Quantum Max Cut on a graph with 10 vertices and 13 edges

On 10 qubits, hᵢⱼ = (1 − SWAPᵢⱼ)/2 projects on a singlet. Bound the top eigenvalue λ of Σ hᵢⱼ over the 13 edges 1–2, 2–3, 3–4, 3–6, 4–5, 4–8, 4–9, 5–6, 6–7, 6–10, 7–8, 8–9, 9–10.

Bounds are rounded outwards (lower ones down, upper ones up). Percentages come from the printed bounds, and the share of λ that the matching achieves is rounded down.

Any state's score bounds λ from below. A maximum cut, {1,3,5,7,9,10} | {2,4,6,8}, misses 4–8, 9–10, and scores 11/2 as a product state. Singlets on the matching 1–2, 3–6, 4–5, 7–8, 9–10 leave 1/4 on the other edges, and score 5 + 8/4 = 7.

From above, a star of d edges has Σh ≤ (d+1)/2, so the positive parts of 2⟨h⟩ − 1 form a fractional matching. Its dual, yᵢ + yⱼ ≥ 1 with y = 1 on {2,4,6,8,10} (0 elsewhere), gives λ ≤ (13 + 5)/2 = 9.

Squares of Hermitian operators are nonnegative, and expand by h² = h and {hᵢⱼ, hᵢₖ} = (hᵢⱼ + hᵢₖ − hⱼₖ)/2. Images are under (7 10)(8 9).
  (3 − 2(h₁,₂ + h₂,₃))² = 9 − 6(h₁,₂ + h₂,₃) − 2h₁,₃, weight 41
  (4 − 2(h₃,₄ + h₄,₅) − (h₄,₈ + h₄,₉))² = 16 − 8(h₃,₄ + h₄,₅) − 4.5(h₄,₈ + h₄,₉) − 2h₃,₅ − (h₃,₈ + h₃,₉ + h₅,₈ + h₅,₉) − 0.5h₈,₉, weight 31
  (6 − 3(h₃,₆ + h₅,₆) − 2(h₆,₇ + h₆,₁₀))² = 36 − 16.5(h₃,₆ + h₅,₆) − 12(h₆,₇ + h₆,₁₀) − 4.5h₃,₅ − 3(h₃,₇ + h₃,₁₀ + h₅,₇ + h₅,₁₀) − 2h₇,₁₀, weight 15
  (4 − 2h₆,₇ − 3h₇,₈)² = 16 − 9h₆,₇ − 12h₇,₈ − 3h₆,₈, weight 7, 2 images
  (9 − 3h₄,₈ − 6h₇,₈ − 4h₈,₉)² = 81 − 30h₄,₈ − 51h₇,₈ − 38h₈,₉ − 9h₄,₇ − 6h₄,₉ − 12h₇,₉, weight 3, 2 images
The weighted sum is ≥ 0, with constant 41×9 + 31×16 + 15×36 + 2×7×16 + 2×3×81 = 2115. Dropping non-edges, each coefficient of −h should reach 247:
  1–2: 41×6 = 246, short by 1
  2–3: 41×6 = 246, short by 1
  3–4: 31×8 = 248
  3–6: 15×16.5 = 247.5
  4–5: 31×8 = 248
  4–8, 4–9: 31×4.5 + 3×30 + 3×6 = 247.5
  5–6: 15×16.5 = 247.5
  6–7, 6–10: 15×12 + 7×9 = 243, short by 4 each
  7–8, 9–10: 7×12 + 3×51 = 237, short by 10 each
  8–9: 31×0.5 + 2×3×38 = 243.5, short by 3.5
Since h ≤ 1, λ ≤ (2115 + 33.5)/247 < 8.6984.

Diagonalization certifies 7.82824 ≤ λ ≤ 7.82825. Measured from the lower end, the stars are 15% off and these squares 11%. At level k of a hierarchy, a semidefinite program finds the best sum of squares of degree-k polynomials in Paulis or swaps:
  Pauli level 1 (31 moments): λ ≤ 10.6484, 36% off
  swap level 1 (385 moments): λ ≤ 7.9936, 2.1% off
  Pauli level 2 (385 moments, 0.2 s): λ ≤ 7.8470, 0.24% off
  swap level 1 plus products of two edges (944 moments, 0.8 s): λ ≤ 7.82825, <0.001% off

Uncertified ⟨h⟩ at swap level 1 (in brackets, the top eigenstate), for one edge of each symmetry class: 0.86 (0.94) on 1–2, 0.59 (0.47) on 2–3, 0.64 (0.70) on 3–4, 0.63 (0.70) on 3–6, 0.70 (0.73) on 4–5, 0.41 (0.31) on 4–8, 0.67 (0.73) on 5–6, 0.47 (0.31) on 6–7, 0.84 (0.94) on 7–8, 0.49 (0.42) on 8–9. The relaxation puts 7.565 on the 21 pairs within {4…10}, where a total spin ≥ 1/2 allows (7 − 1)(7 + 3)/8 = 7.5. That constraint alone gives 7.9872, closing 4% of the gap.

Total spin 5 scores 0. For each lower total spin S, the top eigenvalue, and its bound from swap level 1 with ⟨hS²⟩ = S(S+1)⟨h⟩ imposed:
  S = 4, irrep [9,1], dimension 10 − 1 = 9: x/2 ≈ 2.880, where x⁴ − 11x³ + 37x² − 41x + 10 = 0; bound 2.881
  S = 3, irrep [8,2], dimension 45 − 10 = 35: 5.148; bound 5.259
  S = 2, irrep [7,3], dimension 120 − 45 = 75: 6.506; bound 6.817
  S = 1, irrep [6,4], dimension 210 − 120 = 90: 7.499; bound 7.794
  S = 0, irrep [5,5], dimension 252 − 210 = 42: 7.828; bound 7.897
Only S = 0 has a bound reaching λ.

By the printed squares alone, the matching achieves 7/8.6984 ≥ 80.4% of λ.